Barta's bound for the Heisenberg model on a 9-site fragment of the honeycomb lattice

For 9 spins 1/2, H = Σ Sᵢ·Sⱼ over 9 bonds: 1–2, 2–3, 2–5, 3–6, 4–5, 5–7, 6–8, 7–8, 7–9. Bound the lowest energy E with total Sᶻ = 1/2, and the step from E to the lowest energy with Sᶻ = 3/2.

Bounds are rounded outwards (lower ones down, upper ones up) unless marked “about”. Errors and the step's range come from the printed bounds.

Rotating the sublattice {2,4,6,7} by π about z (Marshall) makes every exchange element −1/2, so E ≥ min Hψ/ψ for any ψ > 0 on the 126 configurations with 4 spins down. By Lieb–Mattis the ground state has spin (5 − 4)/2 = 1/2, so E is its energy. If a counts antiparallel bonds, ψ = 1 has Hψ/ψ = 2.25 − a. As a is at most 9 and averages 9×2×4×5/(9×8) = 5, −6.75 ≤ E ≤ −2.750.

Take ψ = tᵃ with t = 1.35. Exchanging an antiparallel bond's spins adds −½t^(the change in a) to the diagonal energy. The worst configuration at each a:
a | configurations | down spins of the worst | Hψ/ψ
9 | 1 | {2,4,6,7} | −2.25 − ½(5t⁻² + 2t⁻³ + 2t⁻⁴) ≥ −4.330
8 | 2 | {1,3,5,8} | −1.75 − ½(t⁻¹ + 5t⁻² + t⁻³ + t⁻⁴) ≥ −3.846
7 | 16 | {2,5,6,7} | −1.25 − ½(t² + 2 + 2t⁻¹ + 2t⁻²) ≥ −4.451
6 | 25 | {2,3,5,8} | −0.75 − ½(t² + 3 + t⁻¹ + t⁻²) ≥ −3.806
5 | 36 | {2,3,5,7} | −0.25 − ½(3t² + t + 1) ≥ −4.159
4 | 29 | {1,4,6,8} | 0.25 − ½(t³ + 3t²) ≥ −3.714
3 | 13 | {2,3,4,5} | 0.75 − ½(t⁴ + 2t²) ≥ −2.734
2 | 4 | {1,2,4,5} | 1.25 − ½(t⁴ + t³) ≥ −1.641
So E ≥ −4.451.

For comparison, H is the sum of the stars of 1, 2 and 3 bonds around {2,4,6,7}, with the minima −(1 + 2)/4, −(2 + 2)/4 and −(3 + 2)/4, so E ≥ −0.75 − 1 − 2×1.25 = −4.25.

The eigenvector certifies −3.82568 ≤ E ≤ −3.82567. Barta's and Rayleigh's bounds, each optimized, with parameters counted after symmetry and errors relative to that upper end:
  tᵃ (1 parameter): −4.451 (16%) and −3.647 (4.7%)
  a factor per bond and site (10 parameters): −3.992 (4.3%) and −3.764 (1.6%)
  + pairs at distance 2 (17 parameters): −3.964 (3.6%) and −3.791 (0.91%)
  + all pairs (20 parameters): −3.927 (2.6%) and −3.805 (0.54%)
Rayleigh's best t is about 1.580, and at its unrounded value Barta's bound is about −5.5.

With 3 spins down, such functions give [−3.322, −3.2507]. So by them alone the step lies between −3.322 + 3.805 = 0.483 and −3.2507 + 3.927 = 0.6763. That sector's eigenvector certifies [−3.25800, −3.25799], and the two eigenvectors narrow the difference to [0.56767, 0.56769].